Casimir inequalities for the spin-(½, 2, 2) Heisenberg diamond chain with bonds between its nodes

Each cell n ∈ ℤ has spins aₙ, bₙ and cₙ of lengths ½, 2 and 2 (ħ = 1), and

H = Σₙ [4 (aₙ·bₙ + aₙ·cₙ + bₙ·aₙ₊₁ + cₙ·aₙ₊₁ + aₙ·aₙ₊₁) + bₙ·cₙ].

Bound the ground-state energy per cell, e, in exact rationals by adding angular momenta.

Bounds and percentage ranges are rounded outwards (lower ends down, upper ends up), but a fraction's decimal after ≈ is rounded to the nearest. The gap and percentages come from the printed bounds.

Averaged over n, let x = ⟨aₙ·bₙ + aₙ·cₙ + bₙ·aₙ₊₁ + cₙ·aₙ₊₁⟩/4, y = ⟨bₙ·cₙ⟩ and z = ⟨aₙ·aₙ₊₁⟩, so that e = 16x + y + 4z. A block here is two groups of spins, with one coupling inside each and one between them. The pairs in a group of total length A add up to [A(A + 1) − Σs(s + 1)]/2, and groups of lengths A ≥ B have a scalar product in [−B(A + 1), AB]. A block's lowest level, averaged over its images under the lattice's symmetries, is a linear inequality on the means, and a linear program combines these.

Single bonds give x ≥ −3/2, y ≥ −6 and z ≥ −3/4, so e ≥ −24 − 6 − 3 = −33.

Blocks of three spins:
- With b₁ + c₁ of length 0, 1, 2, 3 or 4, 6 a₁·(b₁ + c₁) + b₁·c₁ is at least −6, −11, −12, −12 or −11, so 12x + y ≥ −12 (the last optimum had −24).
- With b₁ + c₁ of length 0, 1, 2, 3 or 4, 8 a₁·(b₁ + c₁) + b₁·c₁ is at least −6, −13, −15, −16 or −16, so 16x + y ≥ −16 (was −30).
- With a₁ + a₂ of length 0 or 1, b₁·(a₁ + a₂) + 3 a₁·a₂ is at least 0 − 9/4 = −9/4 or −3 + 3/4 = −9/4, so 2x + 3z ≥ −9/4 (was −21/4).
Then e = (2/3)(12x + y) + (1/3)(16x + y) + (4/3)(2x + 3z) ≥ −8 − 16/3 − 3 = −49/3 ≈ −16.3333. An optimal point is x = −1, y = 0, z = −1/12.

Blocks of four spins:
- With b₁ + c₁ + a₂ of length ½, 3/2, 5/2, 7/2 or 9/2, 7 a₁·(b₁ + c₁ + a₂) + b₁·c₁ + b₁·a₂ + c₁·a₂ is at least −45/4, −53/4, −57/4, −57/4 or −53/4, so 16x + y + 7z ≥ −57/4 (was −199/12).
Then e = (3/7)(16x + y) + (4/7)(16x + y + 7z) ≥ −48/7 − 57/7 = −15. An optimal point is x = −1, y = 0, z = 1/4. Such blocks of five or six gain nothing in x, y and z alone.

Bring in the uncoupled p = ⟨bₙ·cₙ₊₁ + cₙ·bₙ₊₁⟩/2 and q = ⟨bₙ·bₙ₊₁ + cₙ·cₙ₊₁⟩/2, which must cancel in the end:
- Of the 10 choices of length for a₁ + a₂ and b₁ + c₁, 4 (a₁ + a₂)·(b₁ + c₁) + 10 a₁·a₂ + b₁·c₁ is least at (0, 0), (1, 3) and (1, 4), the first giving 0 − 15/2 − 6 = −27/2, so 16x + y + 10z ≥ −27/2.
- With b₁ + c₁ + b₂ + c₂ of length 0, 1, 2, 3, 4, 5, 6, 7 or 8, 14 a₂·(b₁ + c₁ + b₂ + c₂) + b₁·c₁ + b₁·b₂ + b₁·c₂ + c₁·b₂ + c₁·c₂ + b₂·c₂ is at least −12, −25, −30, −34, −37, −39, −40, −40 or −39, so 28x + y + p + q ≥ −20.
- With b₁ + c₁ + b₂ + c₂ of length 0, 1, 2, 3, 4, 5, 6, 7 or 8, 16 a₂·(b₁ + c₁ + b₂ + c₂) + b₁·c₁ + b₁·b₂ + b₁·c₂ + c₁·b₂ + c₁·c₂ + b₂·c₂ is at least −12, −27, −33, −38, −42, −45, −47, −48 or −48, so 32x + y + p + q ≥ −24.
- Of the 25 choices of length for b₁ + c₁ and b₂ + c₂, −5 (b₁ + c₁)·(b₂ + c₂) + 3 b₁·c₁ + 5 b₂·c₂ is least at (0, 0), (4, 3) and (4, 4), the first giving 0 − 18 − 30 = −48, so 4y − 5p − 5q ≥ −24.
Then e = (2/5)(16x + y + 10z) + (4/15)(28x + y + p + q) + (1/15)(32x + y + p + q) + (1/15)(4y − 5p − 5q) ≥ −27/5 − 16/3 − 8/5 − 8/5 = −209/15 ≈ −13.9333. An optimal point is x = −1, y = 16/9, z = 13/180, p = 20/9, q = 4.

Bring in the uncoupled r = ⟨aₙ·bₙ₊₁ + aₙ·cₙ₊₁ + bₙ·aₙ₊₂ + cₙ·aₙ₊₂⟩/4, which must cancel in the end:
- With a₁ + b₁ + c₁ + b₂ + c₂ of length ½, 3/2, 5/2, 7/2, 9/2, 11/2, 13/2, 15/2 or 17/2, 13 a₂·(a₁ + b₁ + c₁ + b₂ + c₂) + a₁·b₁ + a₁·c₁ + a₁·b₂ + a₁·c₂ + b₁·c₁ + b₁·b₂ + b₁·c₂ + c₁·b₂ + c₁·c₂ + b₂·c₂ is at least −87/4, −107/4, −123/4, −135/4, −143/4, −147/4, −147/4, −143/4 or −135/4, so 54x + 2y + 13z + 2p + 2q + 2r ≥ −147/4.
- With a₁ + b₁ + c₁ + b₂ + c₂ of length ½, 3/2, 5/2, 7/2, 9/2, 11/2, 13/2, 15/2 or 17/2, 15 a₂·(a₁ + b₁ + c₁ + b₂ + c₂) + a₁·b₁ + a₁·c₁ + a₁·b₂ + a₁·c₂ + b₁·c₁ + b₁·b₂ + b₁·c₂ + c₁·b₂ + c₁·c₂ + b₂·c₂ is at least −93/4, −117/4, −137/4, −153/4, −165/4, −173/4, −177/4, −177/4 or −173/4, so 62x + 2y + 15z + 2p + 2q + 2r ≥ −177/4.
- Of the 25 choices of length for a₁ + b₁ + c₁ and b₂ + c₂, −45 (b₂ + c₂)·(a₁ + b₁ + c₁) + 40 (a₁·b₁ + a₁·c₁ + b₁·c₁) + 33 b₂·c₂ is least at (½, 0), (7/2, 4) and (9/2, 4), the first giving 0 − 240 − 198 = −438, so 80x + 73y − 90p − 90q − 90r ≥ −438.
- With a₁ + a₂ of length 0 or 1, (a₁ + a₂)·(b₁ + c₁) + 5 a₁·a₂ is at least 0 − 15/4 = −15/4 or −5 + 5/4 = −15/4, so 4x + 5z ≥ −15/4.
Then e = (609/2608)(54x + 2y + 13z + 2p + 2q + 2r) + (111/2608)(62x + 2y + 15z + 2p + 2q + 2r) + (1/163)(80x + 73y − 90p − 90q − 90r) + (85/1304)(4x + 5z) ≥ −89523/10432 − 19647/10432 − 438/163 − 1275/5216 = −17469/1304 ≈ −13.3965. An optimal point is x = −15/16, y = 2091/1304, z = 0, p = 2473/1304, q = 4, r = −9/16.

All two-group blocks of up to six among seven consecutive spins (ordered a₁, b₁, c₁, a₂, …), with 9 unknowns, give e ≥ −13.3938 from 5 inequalities, a separate certificate that is not printed. The uncoupled p, q and r were picked with hindsight, by trying subsets of the means in this program's certificate.

From above, take products of blocks in which two groups at full length are coupled to their least total spin. The projection theorem gives the moments, and a bond between blocks has their product. Periods of 1, 2 and 3 cells were searched.
- Single spins, repeated every cell: point a₁ up and b₁, c₁ down. Then x = −1, y = 4 and z = 1/4, so e ≤ −11.
- Pairs: nothing lower was found.
- Up to four spins, repeated every three cells: couple b₁ + c₁ + b₂ (spin 6) with a₂ to total spin 11/2, pointing down, so that, for example, ⟨b₁·a₂⟩ = −7/6, ⟨bᶻ₁⟩ = −77/39 and ⟨aᶻ₂⟩ = 11/26; likewise c₂ + b₃ + c₃ with a₃, pointing down; point a₁ up. Then x = (−4×77/78 − 6×7/6 − 2×847/1014)/12 = −3199/3042, y = (2×4 + 5929/1521)/3 = 18097/4563 and z = (2×11/52 + 121/676)/3 = 407/2028, so e ≤ −4232/351 ≈ −12.0570.

Numerically, locally translation-invariant density matrices on 7 spins certify e ≥ −13.0774 (2 s for the best cluster tried), and a matrix-product state of bond dimension 32 certifies e ≤ −13.0756 (10 s). The gap between the rational bounds −13.3938 (from all two-group blocks) and −4232/351 is 1.34, about 10% of |e| ≈ 13.0756. By the numerical bounds, the rational lower bound's own error is 23 to 24% of that gap.

The matrix-product state has x = −0.8699, y = 0.0128, z = 0.2076, p = 2.1873, q = 2.1908 and r = −0.6052 (uncertified). Its excess over −17469/1304 is the sum of each inequality's slack times its multiplier:

inequality | slack | multiplier | product
54x + 2y + 13z + 2p + 2q + 2r ≥ −147/4 | 0.0456 | 609/2608 | 0.0106
62x + 2y + 15z + 2p + 2q + 2r ≥ −177/4 | 1.0016 | 111/2608 | 0.0426
80x + 73y − 90p − 90q − 90r ≥ −438 | 29.7814 | 1/163 | 0.1827
4x + 5z ≥ −15/4 | 1.3084 | 85/1304 | 0.0853

These products, from the rounded means, add up to 0.3212.

With coupling J on the x and z bonds, e = 4Jx + y + Jz. Keep to coupled pairs. Other blocks then matter too, and give z ≥ −1/2, 2x + y ≥ −6, 8x + y + 3z ≥ −33/4, z ≤ 1/4, 12x + y + 6z ≥ −21/2 and x ≥ −9/8.

J | optimal x, y, z | e ≥
0 to 1/2 | 0, −6, −1/2 | −6 − (1/2)J
1/2 to 1 | −1/8, −23/4, −1/2 | −23/4 − J
1 to 2 | −1/2, −5, 1/4 | −5 − (7/4)J
2 to 3 | −3/4, −3, 1/4 | −3 − (11/4)J
3 to 4 | −1, 0, 1/4 | −(15/4)J
4 to 8 | −9/8, 2, 1/4 | 2 − (17/4)J